Bounds on the spin states of a ligand-bridged pair of spin-1 ions, with an extra electron

The cluster has five orbitals and seven electrons, with model parameters in eV:
- ions A and B: orbitals d₁ and d₂ at ε = −9; U = 8, J = 1
- ligand L: orbital p at ε = 0; no interaction
Each atom has Σ εᵢnᵢ + U Σ nᵢ↑nᵢ↓, plus Kanamori's (U − 5J/2)nᵢnⱼ − 2J Sᵢ·Sⱼ + J(c†ᵢ↑c†ᵢ↓cⱼ↓cⱼ↑ + h.c.) for each pair of its orbitals. The hopping −t Σσ (c†ᵢσ cⱼσ + h.c.) has t = 0.8 for A(d₁)–L(p) and B(d₁)–L(p).

E(S) is this finite model's lowest energy with total spin S, measured from −21 eV, the rounded minimum without hopping. Which spin is lowest, and how much of the Hilbert space does a proof need?

Bounds are rounded outwards (lower ones down, upper ones up, after a tiny safety margin that can shift even round values). Unless stated otherwise, differences and percentages come from the printed numbers, and those marked ≤ are rounded up.

Write n(s) for an atom with n electrons and spin s. The atomic multiplets used below are
- A and B: 1(1/2) at −9; 2(1) at −13; 2(0) at −11 and −9; 3(1/2) at −8; 4(0) at 2
- L: 0 for any filling

Sort the states of spin S into classes by the multiplet on each atom, merging classes that differ by a symmetry of the bond pattern. If a state's parts have lengths xₖ, then ⟨H⟩ ≥ Σ fₖxₖ² − 2Σ τₖₗxₖxₗ, where fₖ is class k's atomic energy and τₖₗ, for l < k, is the norm of the hopping between two classes. So this comparison matrix's lowest eigenvalue bounds E(S) from below. H also conserves the parity of the electron count in each of {A(d₁), L(p), B(d₁)}, A(d₂) and B(d₂), so each parity sector can have its own matrix, and E(S) is at least the least of their bounds. Numerically a lowest state lies in (even, odd, even) for S = 1/2 and (odd, odd, odd) for S = 3/2. There the matrix has eight classes for S = 1/2 and two classes for S = 3/2.

class | A L B | f | τ to earlier rows, S = 1/2 | τ to earlier rows, S = 3/2 | x² at the bound, S = 3/2 | true weight
1 | 3(1/2) 2(0) 2(1) | 0 | – | – | 0.956 | 0.956
2 | 3(1/2) 2(0) 2(0) | 2 | – | no such state | – | –
3 | 3(1/2) 2(0) 2(0) | 4 | – | no such state | – | –
4 | 3(1/2) 1(1/2) 3(1/2) | 5 | 0.800 to 1, 0.980 to 2, 0.800 to 3 | 1.13 to 1 | 0.044 | 0.044
5 | 4(0) 1(1/2) 2(1) | 10 | 0.800 to 1 | no such state | – | –
6 | 4(0) 1(1/2) 2(0) | 12 | 0.800 to 2 | no such state | – | –
7 | 4(0) 2(0) 1(1/2) | 14 | 0.980 to 5, 0.566 to 6 | no such state | – | –
8 | 4(0) 0(0) 3(1/2) | 15 | 1.13 to 4, 0.980 to 5, 0.566 to 6 | no such state | – | –

With their entries unrounded, the matrices' lowest eigenvalues are at least −0.2072 and −0.2441. Next, keep all states below a cut in f. Alone they give an upper bound. Keeping their coupling to the rest, whose own block is replaced by floors from its comparison matrix, gives a lower bound. For S = 3/2 the cuts keep 4, 4 and 8 of 10 states. The last row is a verified diagonalization, and the others took 0.08 s in all.

method | E(1/2) | E(3/2)
classes by charge alone | ≥ −0.429 | ≥ −0.304
classes by multiplet | ≥ −0.281 | ≥ −0.304
classes by multiplet and parity | ≥ −0.208 | ≥ −0.245
cut at 1 eV | [−0.208, 0.001] | [−0.245, 0.001]
cut at 3 eV | [−0.208, 0.001] | [−0.245, 0.001]
cut at 6 eV | [−0.200, −0.190] | [−0.245, −0.244]
all states | [−0.1989, −0.1988] | [−0.2441, −0.2440]

For S = 3/2 the multiplet bound in the sector shown is tight to 10⁻⁶ eV before rounding. The ground state is a quartet, and the doublet is 45.1 to 45.3 meV higher. Given its upper bound, the rows down to classes by multiplet and parity already exclude the other spin shown.

With every hopping scaled, the bound by multiplet and parity and a numerical eigenvector give these brackets.

factor | E(1/2) | E(3/2) | width/|E(3/2)|
0.25 | [−0.01206, −0.01202] | [−0.01595, −0.01594] | ≤0.07%
0.5 | [−0.04896, −0.04844] | [−0.06321, −0.06320] | ≤0.02%
1.5 | [−0.506, −0.464] | [−0.52159, −0.52158] | ≤0.01%
2 | [−0.975, −0.859] | [−0.87195, −0.87194] | ≤0.01%